Bounds on the magnetization of the Hubbard model on the dimerized chain at n = 5/8

Spin-½ electrons move on an infinite one-dimensional lattice with sites A and B in each cell. Each cell's bonds, with the far end's cell offset in brackets, are of two types:
  α (strong): A–B, with t = 1
  β (weak): B–A(1), with t = 0.7
Each site has two bonds.

  H = −Σ_bonds t T_ij + Σ_sites U d_i,

with T_ij = Σ_σ (c†_iσ c_jσ + h.c.), n_i = n_i↑ + n_i↓ and d_i = n_i↑ n_i↓. Here U = 4. There are n = 5/8 electrons per site, or 5/4 per cell. Let m be twice the total Sᶻ per site, and e(m) the lowest energy per site at that m. How large can m be in a ground state, with and without a field term −b m?

Bounds are rounded outwards (lower ones down, upper ones up), and the lines' intercepts down. Percentages come from the printed numbers, and the percentage of saturation is rounded up.

Lower bounds come from Anderson's argument. In a symmetry-averaged state equivalent terms have equal means, so one cell of H − μ Σ n_i − 2bSᶻ has the same mean as any cluster operator h with the same total coefficient for each type of term. That mean is at least the lowest level of h over all particle numbers. All sites are equivalent. The coefficients are optimized on the sites A0 B0 A1 B1, and then on A0 B0 A1 B1 A2 B2 A3, there with T_ij and S_i·S_j allowed on further pairs (S_i the spin at i), in 4 s a point. Sites are named by position, so B1 is site B of cell 1. Upper bounds are from matrix-product states of bond dimension up to 56. The gap between the two is given relative to the energy 0.6810 that the lowest trial state gains over uncorrelated sites, filled at random so as to minimize just the on-site terms. These have energy 0.

At m = 1/8, with sites numbered from 1 as listed, the coefficients on four sites, at μ = −0.2 and b = 0.22, round to
  h = −(T_12 + T_34)/2 − 0.7 T_23 + 2.17(d_1 + d_4)/2 + 5.83(d_2 + d_3)/2 + 0.1(n_1 + n_4)/2 + 0.3(n_2 + n_3)/2 − 0.19(Sᶻ_1 + Sᶻ_4)/2 − 0.69(Sᶻ_2 + Sᶻ_3)/2.
With 0, 1, 2, … electrons the lowest levels are about 0.00, −0.98, −1.270, −1.271, −0.85, 0.34, 1.86, 4.77, 8.80. The proved minimum gives e ≥ [−1.2707 − 0.2 × 1.25 + 0.22 × 0.25]/2 ≥ −0.7329. A separate certificate, not shown, has less rounded coefficients, and its own minimum over all particle numbers gives −0.7327.

At m = 1/2, the coefficients on four sites, at μ = 0.14 and b = 0.54, round to
  h = −(T_12 + T_34)/2 − 0.7 T_23 + 2.32(d_1 + d_4)/2 + 5.68(d_2 + d_3)/2 − 0.07(n_1 + n_4)/2 − 0.21(n_2 + n_3)/2 − 0.73(Sᶻ_1 + Sᶻ_4)/2 − 1.43(Sᶻ_2 + Sᶻ_3)/2.
The levels are about 0.00, −1.38, −1.917, −1.919, −1.62, −0.50, 0.96, 3.55, 7.44. The proved minimum gives e ≥ [−1.9194 + 0.14 × 1.25 + 0.54]/2 = −0.6022. A separate certificate with less rounded coefficients gives −0.6012.

The table's other lower bounds, including all those on 7 sites, come from separate certificates that are not shown. Unless stated otherwise, what follows uses the better lower bound in each row. Full polarization is m = 5/8. Each certificate holds at every m, as a line of slope b below e(m).
m | lower bound, 4 sites | lower bound, 7 sites | upper bound | gap | the better bound's line
0 | −0.7408 | −0.7035 | −0.6810 | 3.3% | −0.7035
1/8 | −0.7327 | −0.6941 | −0.6727 | 3.1% | −0.7123 + 0.145m
1/4 | −0.7008 | −0.6694 | −0.6502 | 2.8% | −0.7319 + 0.25m
3/8 | −0.6674 | −0.6326 | −0.6183 | 2.1% | −0.7736 + 0.376m
1/2 | −0.6012 | −0.5775 | −0.5640 | 2.0% | −0.806 + 0.457m
5/8 | −0.5336 | −0.5177 | −0.5056 | 1.8% | –
At full polarization any large enough b will do, so no line is listed.

Without a field, no line may lie above a trial energy at the ground state's m. Here the state with m = 0 reaches −0.6810, so m ≤ (−0.6810 + 0.7319)/0.25 ≤ 0.21. That is 34% of saturation at most. By convexity and spin reversal e(0) is the minimum, so full polarization costs at least −0.5177 + 0.6810 = 0.1633 and at most −0.5056 + 0.7035 = 0.1979 per site. To beat the state with m = 3/8, saturation needs b ≥ (−0.5177 + 0.6183)/0.25 ≥ 0.402.

In a field, m minimizes e − bm. A line a + sm and a trial value Φ of e − bm then require a + (s − b)m ≤ Φ.
  At b = 0.1 the state with m = 1/8 reaches −0.6852, so m ≤ (−0.6852 + 0.7319)/(0.25 − 0.1) ≤ 0.32.
  At b = 0.18 the state with m = 1/8 reaches −0.6952, so m ≤ (−0.6952 + 0.7736)/(0.376 − 0.18) ≤ 0.40.
  At b = 0.28 the state with m = 3/8 reaches −0.7233, so m ≥ (−0.7233 + 0.7123)/(0.145 − 0.28) ≥ 0.08 and m ≤ (−0.7233 + 0.8060)/(0.457 − 0.28) ≤ 0.47.
  At b = 0.36 the state with m = 3/8 reaches −0.7533, so m ≥ (−0.7533 + 0.7319)/(0.25 − 0.36) ≥ 0.19 and m ≤ (−0.7533 + 0.8060)/(0.457 − 0.36) ≤ 0.55.

Convexity also brackets the field that holds a given m between chords (lower limits under 0.01 are left out):
  m = 1/8: b ≤ (−0.6183 + 0.6941)/0.25 ≤ 0.31
  m = 1/4: b ≥ (−0.6694 + 0.6810)/0.25 ≥ 0.04 and b ≤ (−0.6183 + 0.6694)/0.125 ≤ 0.41
  m = 3/8: b ≥ (−0.6326 + 0.6727)/0.25 ≥ 0.16 and b ≤ (−0.5056 + 0.6326)/0.25 ≤ 0.51
  m = 1/2: b ≥ (−0.5775 + 0.6183)/0.125 ≥ 0.32 and b ≤ (−0.5056 + 0.5775)/0.125 ≤ 0.58